A two-dimensional donor in a disc with a magnetic field and a flux line: local-energy bounds

In effective atomic units, H = ½(−i∇ + A)² − 1/r acts in the 2D continuum region r < 3, with ψ = 0 at r = 3. The vector potential A_φ = 0.125r + (1/3)/r describes a uniform field B = 0.25 and a line of 1/3 flux quanta at the centre. States go as e^(imφ). The wave function is regular at r = 0. Bound E, the lowest level with m = −1, from both sides. Levels are counted within that sector.

Bounds, including intermediate ones, are rounded outwards (lower ones down, upper ones up). Gaps and shortfalls come from the printed numbers.

Here ½(m/r + A_φ)² = (2/9)/r² − 1/12 + 0.0078125r², so the kinetic energy has angular momentum 2/3. The terms −1/12 + 0.0078125r² are at least −1/12. Removing the wall at r = 3 lowers every level, to the Coulomb level n = 2/3 + 1/2 = 7/6, so E ≥ −1²/(2·(7/6)²) − 1/12 ≥ −0.4507. A share 0.76 of the kinetic energy holds −1/r above its level n = 7/6, −(18/49)/0.76. The other 0.24 sees the empty cavity, whose lowest level exceeds 0.633, so E ≥ 0.24·0.633 − (18/49)/0.76 − 1/12 ≥ −0.4148. The tangent 1/r ≤ (2/9)/r² + 9/8 turns the empty cavity's Bessel order 2/3 into 0. That function's first positive zero exceeds 2.404, so E ≥ 2.404²/18 − 9/8 − 1/12 ≥ −0.8873.

Put r = 3x and write the radial function as r^(2/3) f(x). On 0 < x < 1,
  Hf = [−192x f″ − 448f′ − (1152 + 288x − 243x³)f]/(3456x).
The boundary condition is f(1) = 0. If f > 0 inside, E lies between the extremes of the local energy e = Hf/f (Barta). For e to stay finite, f needs f′(0) = −(18/7)f(0) (the cusp) and f″(1) = −(7/3)f′(1).

For f = a₀ + a₁x + a₂x² + a₃x³ that means 18a₀ + 7a₁ = 0, a₀ + a₁ + a₂ + a₃ = 0 and 7a₁ + 20a₂ + 39a₃ = 0, so f = 133 − 342x + 303x² − 94x³ = (1 − x)(133 − 209x + 94x²). Then e = (−10720 − 16032x + 1749x² − 16929x³ + 7614x⁴)/(153216 − 240768x + 108288x²), which is least at x = 1 and greatest at x = 0, so −1.66 ≤ E ≤ −0.06.

Degree 4 allows:
  f = (1 − x)(77 − 121x + 86x² − 24x³) = 77 − 198x + 207x² − 110x³ + 24x⁴,
  f′ = −198 + 414x − 330x² + 96x³,
  f″ = 414 − 660x + 288x²,
  3456x·Hf = −59040x + 93120x² − 12489x³ − 44082x⁴ + 43389x⁵ − 26730x⁶ + 5832x⁷,
  e = (−19680 + 11360x + 7197x² − 7497x³ + 6966x⁴ − 1944x⁵)/(88704 − 139392x + 99072x² − 27648x³).
Expand both polynomials in x^j(1 − x)^(5 − j):
j | numerator | denominator | ratio
0 | −19680 | 88704 | −0.222
1 | −87040 | 304128 | −0.286
2 | −144163 | 428544 | −0.336
3 | −114546 | 320256 | −0.358
4 | −39397 | 127872 | −0.308
5 | −3598 | 20736 | −0.174
The denominators are positive, so f has no other zero and e is a weighted mean of the ratios. Rows 3 and 5, rounded outwards, prove −0.358 ≤ E ≤ −0.173. Subdivision sharpens that to −0.321 ≤ E ≤ −0.173, with e least near x = 0.59.

Degree 7 does better:
  f = (1 − x)(301 − 473x + 397x² − 230x³ + 106x⁴ − 35x⁵ + 6x⁶) = 301 − 774x + 870x² − 627x³ + 336x⁴ − 141x⁵ + 41x⁶ − 6x⁷,
  f′ = −774 + 1740x − 1881x² + 1344x³ − 705x⁴ + 246x⁵ − 42x⁶,
  f″ = 1740 − 3762x + 4032x² − 2820x³ + 1230x⁴ − 252x⁵,
  3456x·Hf = −308640x + 785664x² − 831369x³ + 462702x⁴ − 69294x⁵ − 91785x⁶ + 76752x⁷ − 32535x⁸ + 9963x⁹ − 1458x¹⁰,
  e = (−102880 + 159008x − 118115x² + 36119x³ + 13021x⁴ − 17574x⁵ + 8010x⁶ − 2835x⁷ + 486x⁸)/(346752 − 544896x + 457344x² − 264960x³ + 122112x⁴ − 40320x⁵ + 6912x⁶).
Expand both polynomials in x^j(1 − x)^(8 − j):
j | numerator | denominator | ratio
0 | −102880 | 346752 | −0.29670
1 | −664032 | 2229120 | −0.29789
2 | −1885699 | 6352128 | −0.29686
3 | −3094683 | 10454400 | −0.29602
4 | −3214429 | 10858752 | −0.29602
5 | −2162600 | 7292160 | −0.29657
6 | −918593 | 3095424 | −0.29676
7 | −225532 | 760320 | −0.29663
8 | −24760 | 82944 | −0.29851
Rows 8 and 3, rounded outwards, prove −0.29852 ≤ E ≤ −0.29601.

The next level in the sector is Δ ≈ 1.60 higher. Polynomials fitted to flatten e about a numerical solution's energy, checked exactly, give:
degree | lower | upper | gap/Δ | seconds
5 | −0.306 | −0.285 | 0.013 | 0.008
7 | −0.29684 | −0.29653 | 1.9e-4 | 0.01
9 | −0.2966879 | −0.2966851 | 1.8e-6 | 0.02
11 | −0.296686523 | −0.296686500 | 1.4e-8 | 0.02

At E ≈ −0.2967 the eigenfunction's series begins 1 − 2.57x + 2.89x² − 2.09x³ + 1.17x⁴ − 0.578x⁵, and f/301 begins 1 − 2.57x + 2.89x² − 2.08x³ + 1.12x⁴ − 0.468x⁵. The printed f of degree 7 has ⟨r⟩ ≈ 1.284, against 1.283 for the eigenfunction (both uncertified). Its bounds are 0.0016 Δ apart, while its mean energy is only 1.4e-8 Δ above E (from unrounded values). The comparison bounds fall short of the best upper bound by 0.096 Δ (free atom), 0.074 Δ (shared kinetic energy) and 0.37 Δ (inverse-square tangent).

Local-energy bounds on the lowest level at five values of m:
m | lower | upper
1 | 0.5391 | 0.5392
0 | −0.6376 | −0.6375
−1 | −0.2967 | −0.2966
−2 | 0.4289 | 0.4290
−3 | 1.1335 | 1.1336
So E lies above the lowest level of m = 0, and below every level of m = 1, −2 and −3.